Building a superpotential for the Deutsch potential, one function at a time

In the continuum in three dimensions, H = −½∇² + V(r) in atomic units, with V(r) = −(1 − e^(−0.02r))/r. Bound the lowest level E with ℓ = 0 and with ℓ = 1 by factorizing H. Errors are relative to the binding energy.

Bounds are rounded outwards (lower ones down, upper ones up). Errors come from the printed numbers, unless stated otherwise; those marked "under" are worst cases, rounded up.

For ℓ = 0 and any φ(r), let A = d/dr − 1/r + φ. On reduced radial functions H = ½A†A + L, where L = V + ½(φ′ + 2φ/r − φ²), so E ≥ inf L (Barta), as A†A ≥ 0. If the solution of Au = 0 has a finite norm and energy, it gives the upper bound ⟨L⟩. Maximizing inf L is a convex problem. Of 27 candidate terms, each step adds the one that does best and can be rounded and proved in interval arithmetic, with near ties going to the shorter formula. A few of the others, picked by rank, are compared with it, using unrounded and uncertified optima. The tables give each step's bounds, L at a few radii, and the time to round and prove the lower bound. Errors are measured from the middle of the node count's interval.

1. Alone, r e^(−0.02r) leaves an error of 1.1%. Using r/√(400 + r²) instead would make it 1.8 times as large, and using r/(2500 + r²) instead would make it 3.5 times as large. With φ = 0.0037r e^(−0.02r), L = −1/r + e^(−0.02r)/r + 0.00555e^(−0.02r) − 0.000037r e^(−0.02r) − 0.000006845r²e^(−0.04r) ≥ −0.01451, tightest at r ≈ 24.
2. Adding r/√(400 + r²) removes 43% of the error. That gain would be 52% as large with r e^(−0.01r), under 1% with 1/√r and under 1% with a constant. With φ = 0.007r e^(−0.02r) − 0.062r/√(400 + r²), L = −1/r + e^(−0.02r)/r + 0.0105e^(−0.02r) − 0.00007r e^(−0.02r) − 0.0000245r²e^(−0.04r) − 0.093/√(400 + r²) + 0.000434r²e^(−0.02r)/√(400 + r²) − 0.001922r²/(400 + r²) + 0.031r²/(400 + r²)^(3/2) ≥ −0.014441, tightest at r ≈ 7.6 and 31.
3. Adding r e^(−0.0004r²) removes 64% of the error. That gain would be 20% as large with r/√(10000 + r²), 2.3% with e^(−0.05r) and under 1% with 1/r. With φ = 0.0117r e^(−0.02r) − 0.094r/√(400 + r²) − 0.002285r e^(−0.0004r²), φ′ = 0.000234(50 − r)e^(−0.02r) − 37.6/(400 + r²)^(3/2) + 0.000001828(r² − 1250)e^(−0.0004r²) and L ≥ −0.014381, tightest at r ≈ 16 and 35.
4. Adding r/√(10000 + r²) removes 95% of the error. That gain would be 99% as large with r e^(−0.01r). With φ = 0.0048r e^(−0.02r) − 0.0156r/√(400 + r²) − 0.0009745r e^(−0.0004r²) + 0.07218r/√(10000 + r²), φ′ = 0.000096(50 − r)e^(−0.02r) − 6.24/(400 + r²)^(3/2) + 0.0000007796(r² − 1250)e^(−0.0004r²) + 721.8/(10000 + r²)^(3/2) and L ≥ −0.0143494, tightest at r ≈ 11, 24 and 47.
5. Adding r e^(−0.05r) removes 63% of the error. That gain would be 19% as large with r e^(−0.0025r²). With φ = 0.001r e^(−0.02r) − 0.007r/√(400 + r²) + 0.00004r e^(−0.0004r²) + 0.15597r/√(10000 + r²) + 0.0015182r e^(−0.05r), φ′ = 0.00002(50 − r)e^(−0.02r) − 2.8/(400 + r²)^(3/2) + 0.000000032(1250 − r²)e^(−0.0004r²) + 1559.7/(10000 + r²)^(3/2) + 0.00007591(20 − r)e^(−0.05r) and L ≥ −0.01434839, tightest at r ≈ 16 and 43.

A validated node count gives −0.0143478026 < E < −0.0143478025.
step | lower | error | upper | error | L(4) | L(13) | L(23) | L(35) | L(60) | time
1 | −0.01451 | 1.1% | u ∉ L² | – | −0.01433 | −0.01439 | −0.01451 | −0.01434 | −0.01288 | 20 ms
2 | −0.014441 | 0.65% | u ∉ L² | – | −0.014382 | −0.014391 | −0.014395 | −0.014414 | −0.01307 | 40 ms
3 | −0.014381 | 0.23% | u ∉ L² | – | −0.013791 | −0.014370 | −0.014373 | −0.014380 | −0.014098 | 80 ms
4 | −0.0143494 | 0.011% | −0.014347761 | 0.00029% | −0.0143428 | −0.0143491 | −0.0143493 | −0.0143472 | −0.0143061 | 0.1 s
5 | −0.01434839 | 0.0041% | −0.01434780236 | under 2×10⁻⁶% | −0.01433901 | −0.01434808 | −0.01434824 | −0.01434830 | −0.01434544 | 0.2 s

Refitting without one term multiplies the final unrounded error by 27 (r e^(−0.02r)), 26 (r/√(400 + r²)), 1.0 (r e^(−0.0004r²)), 5.1 (r/√(10000 + r²)) and 2.7 (r e^(−0.05r)). At step 3 the dual optimum (uncertified), the lowest-energy distribution that these terms can't rule out, puts probabilities 0.61 and 0.39 at r ≈ 16.0 and 35.3. Its ⟨r⟩ ≈ 23.5 and ⟨V⟩ ≈ −0.0160 compare with the true 23.9 and −0.0160.

For ℓ = 1, L = V + ½(φ′ + 4φ/r − φ²).

1. Alone, r e^(−0.02r) leaves an error of 2.4%. Using r/√(400 + r²) instead would make it 1.2 times as large, and using r/(2500 + r²) instead would make it 1.3 times as large. With φ = 0.0036r e^(−0.02r), L = −1/r + e^(−0.02r)/r + 0.009e^(−0.02r) − 0.000036r e^(−0.02r) − 0.00000648r²e^(−0.04r) ≥ −0.0125, tightest at r ≈ 35.
2. Adding r/√(10000 + r²) removes 66% of the error. That gain would be 94% as large with r e^(−0.01r). With φ = 0.0023r e^(−0.02r) + 0.078r/√(10000 + r²), L = −1/r + e^(−0.02r)/r + 0.00575e^(−0.02r) − 0.000023r e^(−0.02r) − 0.000002645r²e^(−0.04r) + 0.195/√(10000 + r²) − 0.0001794r²e^(−0.02r)/√(10000 + r²) − 0.003042r²/(10000 + r²) − 0.039r²/(10000 + r²)^(3/2) ≥ −0.012308, tightest at r ≈ 0 and 41. Here u = r² exp(−0.078√(10000 + r²) + 5.75e^(−0.02r) + 0.115r e^(−0.02r)).
3. Adding r e^(−0.05r) removes 98% of the error. That gain would be 97% as large with r/√(2500 + r²). With φ = 0.00087r e^(−0.02r) + 0.13446r/√(10000 + r²) + 0.000902r e^(−0.05r), φ′ = 0.0000174(50 − r)e^(−0.02r) + 1344.6/(10000 + r²)^(3/2) + 0.0000451(20 − r)e^(−0.05r) and L ≥ −0.012211, tightest at r ≈ 30 and 56.

A validated node count gives −0.0122087881 < E < −0.0122087879.
step | lower | error | upper | error | L(10) | L(23) | L(35) | L(49) | L(80) | time
1 | −0.0125 | 2.4% | u ∉ L² | – | −0.01149 | −0.01224 | −0.01250 | −0.01222 | −0.01043 | 10 ms
2 | −0.012308 | 0.81% | −0.0122044 | 0.036% | −0.012025 | −0.012148 | −0.012288 | −0.012266 | −0.011470 | 40 ms
3 | −0.012211 | 0.018% | −0.0122087845 | 0.000029% | −0.0121856 | −0.0122088 | −0.0122104 | −0.0122103 | −0.0121866 | 90 ms

These factorizations alone put the excitation energy between 0.0021368 and 0.0021397.